Proving Temple's hypothesis for ¹Σ⁺, ³Σ⁺ and ³Π in NeC¹⁴⁺ at R = 0.4 bohr

Two electrons move in the continuum around fixed nuclei: Ne and C are a distance R apart, where R = 0.4. In atomic units Ĥ = h₁ + h₂ + 1/r₁₂, with h = −∇²/2 − 10/r_Ne − 6/r_C. Energies omit the nuclear repulsion, 60/0.4 = 150. The point group is C∞v, of whose rotations about the z axis only multiples of 45° are used to sort the states. In each of the sectors ¹Σ⁺ (totally symmetric), ³Σ⁺ and ³Π (transforming like x), the levels are E₀ ≤ E₁ ≤ …, with each multiplet counted once. How much repulsion must a bound on E₁ keep for Temple's inequality to bound E₀?

Bounds are rounded outwards (lower ones and ρ down, upper ones up). Gaps and widths come from the printed numbers, and the gaps are rounded up.

For a normalized ψ of K symmetrized correlated Gaussians, λ = ⟨Ĥ⟩ is an upper bound and r = (Ĥ − λ)ψ is the residual. If λ < ρ ≤ E₁, then (Ĥ − E₀)(Ĥ − ρ) ≥ 0, which gives Temple's E₀ ≥ λ − ‖r‖²/(ρ − λ). Even with half its kinetic energy, h is certified to stay above −121. So with T the electrons' kinetic energy and any s > 0, Ĥ + c ≥ (T + s)/2 for c = 242 + s/2. Dividing the product by Ĥ + c discounts the residual's short wavelengths, and gives the weighted bound E₀ ≥ λ − μ(ρ + c)/(ρ − λ) for a certified μ ≥ 2⟨r|(T + s)⁻¹|r⟩. Both norms are rounded up far enough to cover the rounding of λ.

The states of h below −6.1 are counted by the eigenvalues above 1 of its Birman–Schwinger kernel. Expanding that in 1300 Sturmians, with a bound on the rest, shows that eigenvalue number 31 is at most 0.967, so there are only 30: 10×σ + 6×π + 3×δ + φ. Gaussian orbitals |i⟩ approximate those, and 3×σ + 2×π more, marked °, allow for correlation. Bounds on their residuals prove h ≥ Σ eᵢ|i⟩⟨i| − 6.1(1 − P), where P projects on all 37. These are the main ones used below, with their radius about the centre of charge, their mean inverse distance from each kind of centre (which shows where they sit) and their e:

orbital | √⟨r²⟩ | ⟨1/r_Ne⟩ | ⟨1/r_C⟩ | e
1σ | 0.219 | 9.77 | 2.73 | −65.502
2σ | 0.331 | 3.24 | 6.49 | −39.773
1π | 0.447 | 2.85 | 2.33 | −24.769
3σ | 0.603 | 2.74 | 1.62 | −21.263
4σ | 0.58 | 2.38 | 2.53 | −16.695
5σ | 0.80 | 1.59 | 2.10 | −15.442
2π | 0.69 | 1.81 | 1.89 | −14.645
3π | 0.99 | 1.42 | 1.25 | −12.003
6σ | 1.2 | 1.34 | 0.97 | −10.666
4π | 1.2 | 1.04 | 1.05 | −8.185
5π | 1.4 | 1.00 | 1.03 | −8.135
10σ | 2.0 | 0.80 | 0.63 | −6.413
11σ° | 0.63 | 4.66 | 5.00 | −3.351
7π° | 0.70 | 3.00 | 3.34 | −1.833
12σ° | 0.69 | 3.67 | 5.12 | −1.359
8π° | 0.76 | 4.16 | 2.23 | −0.198
13σ° | 0.72 | 8.10 | 2.22 | 2.445

Without repulsion a configuration has its bare energy, the sum of its e. A state with an electron outside P is only known to lie above −65.502 − 6.1 = −71.602, a ceiling on every bound from these orbitals. Bazley's projection restores part of the repulsion: by Cauchy–Schwarz, 1/r₁₂ is at least the operator that is (Q r₁₂ Q)⁻¹ on a set Q of configurations and 0 elsewhere, so that replacement lowers every level. A bound is set either by an eigenvalue of the matrix inside Q or by something left outside. Q starts from the lowest two configurations. Each later step adds the lowest one outside if that holds the bound down, and otherwise the one that gains most at that step. The first few give a certificate: with their bare energies D on a diagonal and a rounded matrix M ≥ Q r₁₂ Q, completing squares in D + M⁻¹ − x leaves as many negative ones as there are eigenvalues below x. That is done with the exact M⁻¹ and shown rounded, without terms under 0.0005, and rounding M and x can leave it a little below the table's row for the same configurations. The conclusions use each table's last row, and not these short certificates. Each table also shows how far below λ the two bounds on E₀ fall with that ρ, rounded up.

¹Σ⁺ has 13·14/2 (σ⊗σ) + 8·9/2 (π⊗π) + 3·4/2 (δ⊗δ) + 1·2/2 (φ⊗φ) = 134 configurations. With K = 256 (25 s), λ = −125.0855029, ‖r‖² = 38.8, s = 50, c = 267 and μ = 6.86×10⁻⁶.

added to Q | its bare energy | ρ set by | ρ | ρ − λ | Temple gap | weighted gap
nothing |  | 1σ 2σ | −105.28 | 19.8055029 | 1.96 | 0.0000561
(1σ)² | −65.502 − 65.502 = −131.004 | 1σ 2σ | −105.28 | 19.8055029 | 1.96 | 0.0000561
1σ 2σ | −65.502 − 39.773 = −105.275 | Q's matrix | −102.67 | 22.4155029 | 1.74 | 0.0000503
1σ 4σ | −65.502 − 16.695 = −82.197 | Q's matrix | −102.62 | 22.4655029 | 1.73 | 0.0000502
1σ 5σ | −65.502 − 15.442 = −80.944 | Q's matrix | −102.57 | 22.5155029 | 1.73 | 0.0000501
1σ 12σ° | −65.502 − 1.359 = −66.861 | Q's matrix | −102.52 | 22.5655029 | 1.72 | 0.0000501
1σ 11σ° | −65.502 − 3.351 = −68.853 | Q's matrix | −102.47 | 22.6155029 | 1.72 | 0.0000500
all 134 |  | Q's matrix | −102.17 | 22.9155029 | 1.70 | 0.0000494

Dropping the repulsion already gives ρ > λ. For the first three, with x = −102.618:

rows of M | rows of M⁻¹, to four decimals | diagonal of D + M⁻¹ − x
0.227  −0.055  −0.009 | 4.5696  0.6536  0.1488 | −23.8164
−0.055  0.400  −0.068 | 0.6536  2.6448  0.3230 | −0.0122
−0.009  −0.068  0.575 | 0.1488  0.3230  1.7797 | 22.2007

The quadratic form is about −23.816(v₁ − 0.027v₂ − 0.006v₃)² + 22.202(v₃ + 0.015v₂)² + 0.0009v₂². Outside Q nothing is below 1σ 3σ at −86.765, so E₁ ≥ −102.618.

³Σ⁺ has 13·12/2 (σ⊗σ) + 8·7/2 (π⊗π) + 3·2/2 (δ⊗δ) = 109 configurations. With K = 256 (24 s), λ = −102.747992, ‖r‖² = 36.1, s = 50, c = 267 and μ = 2.67×10⁻⁵.

added to Q | its bare energy | ρ set by | ρ | ρ − λ | Temple gap | weighted gap
nothing |  | 1σ 3σ | −86.77 | 15.977992 | 2.26 | 0.000302
1σ 2σ | −65.502 − 39.773 = −105.275 | 1σ 3σ | −86.77 | 15.977992 | 2.26 | 0.000302
1σ 3σ | −65.502 − 21.263 = −86.765 | Q's matrix | −84.95 | 17.797992 | 2.03 | 0.000274
1σ 6σ | −65.502 − 10.666 = −76.168 | Q's matrix | −84.89 | 17.857992 | 2.03 | 0.000273
1σ 13σ° | −65.502 + 2.445 = −63.057 | Q's matrix | −84.83 | 17.917992 | 2.02 | 0.000272
1σ 10σ | −65.502 − 6.413 = −71.915 | Q's matrix | −84.78 | 17.967992 | 2.01 | 0.000271
1π 8π° | −24.769 − 0.198 = −24.967 | Q's matrix | −84.77 | 17.977992 | 2.01 | 0.000271
all 109 |  | Q's matrix | −84.70 | 18.047992 | 2.01 | 0.000270

Dropping the repulsion already gives ρ > λ. For the first three, with x = −84.884:

rows of M | rows of M⁻¹, to four decimals | diagonal of D + M⁻¹ − x
0.448  −0.023  −0.008 | 2.2379  0.1016  0.0303 | −18.1531
−0.023  0.551  −0.148 | 0.1016  1.8884  0.2579 | 0.0074
−0.008  −0.148  1.087 | 0.0303  0.2579  0.9553 | 9.6713

The quadratic form is about −18.153(v₁ − 0.006v₂ − 0.002v₃)² + 9.671(v₃ + 0.027v₂)² + 0.0011v₂². Outside Q nothing is below 1σ 4σ at −82.197, so E₁ ≥ −84.884.

³Π has 13·8 (σ⊗π) + 8·3 (π⊗δ) + 3·1 (δ⊗φ) = 131 configurations. With K = 256 (36 s), λ = −87.78107, ‖r‖² = 42.7, s = 50, c = 267 and μ = 7.58×10⁻⁵. This ψ also reaches ³Φ, which Bazley's bound puts above −72.395.

added to Q | its bare energy | ρ set by | ρ | ρ − λ | Temple gap | weighted gap
nothing |  | 1σ 2π | −80.147 | 7.63407 | 5.60 | 0.00186
1σ 1π | −65.502 − 24.769 = −90.271 | 1σ 2π | −80.147 | 7.63407 | 5.60 | 0.00186
1σ 2π | −65.502 − 14.645 = −80.147 | Q's matrix | −78.673 | 9.10807 | 4.69 | 0.00157
1σ 5π | −65.502 − 8.135 = −73.637 | Q's matrix | −78.616 | 9.16507 | 4.66 | 0.00156
1σ 7π° | −65.502 − 1.833 = −67.335 | Q's matrix | −78.545 | 9.23607 | 4.63 | 0.00155
1σ 8π° | −65.502 − 0.198 = −65.700 | Q's matrix | −78.535 | 9.24607 | 4.62 | 0.00155
1σ 4π | −65.502 − 8.185 = −73.687 | Q's matrix | −78.529 | 9.25207 | 4.62 | 0.00155
all 131 |  | Q's matrix | −78.500 | 9.28107 | 4.61 | 0.00154

Dropping the repulsion already gives ρ > λ. For the first three, with x = −78.619:

rows of M | rows of M⁻¹, to four decimals | diagonal of D + M⁻¹ − x
0.469  −0.057  −0.018 | 2.1581  0.1951  0.0580 | −9.4939
−0.057  0.688  −0.194 | 0.1951  1.5338  0.2276 | 0.0058
−0.018  −0.194  1.323 | 0.0580  0.2276  0.7900 | 5.7720

The quadratic form is about −9.494(v₁ − 0.021v₂ − 0.006v₃)² + 5.772(v₃ + 0.040v₂)² + 0.0008v₂². Outside Q nothing is below 1σ 3π at −77.505, so E₁ ≥ −78.619, against the table's −78.616.

Below, E₀ is enclosed by λ and the smallest gap. Separate Ritz calculations bound E₁ from above. The width of E₀'s enclosure is given relative to the ionization energy (the ion's ground energy, from a separate trial function, less this level's upper bound: −65.496 + 125.085 = 59.589 for ¹Σ⁺, −65.496 + 102.747 = 37.251 for ³Σ⁺, −65.496 + 87.781 = 22.285 for ³Π).

sector | leading configurations of E₀ → E₁ (uncertified) | E₀ | width | E₁ | E₁ − E₀
¹Σ⁺ | (1σ)² (over 99%) → 1σ 2σ (over 99%) | [−125.0855523, −125.0855029] | 0.000083% | [−102.17, −101.927] | [22.915, 23.159]
³Σ⁺ | 1σ 2σ (over 99%) → 1σ 3σ (over 99%) | [−102.748262, −102.747992] | 0.00072% | [−84.7, −84.644] | [18.047, 18.105]
³Π | 1σ 1π (over 99%) → 1σ 2π (99%) | [−87.78261, −87.78107] | 0.0069% | [−78.5, −78.424] | [9.281, 9.359]

The second Ritz value of ψ's Gaussians, −84.582 in ³Σ⁺ and −78.354 in ³Π, is above E₁ and would be a false ρ. The lowest triplet is ³Σ⁺, as the same methods give ³Π ≥ −87.78261, ³Δ ≥ −77.122, ³Φ ≥ −72.395 and at least −71.602 in every other sector.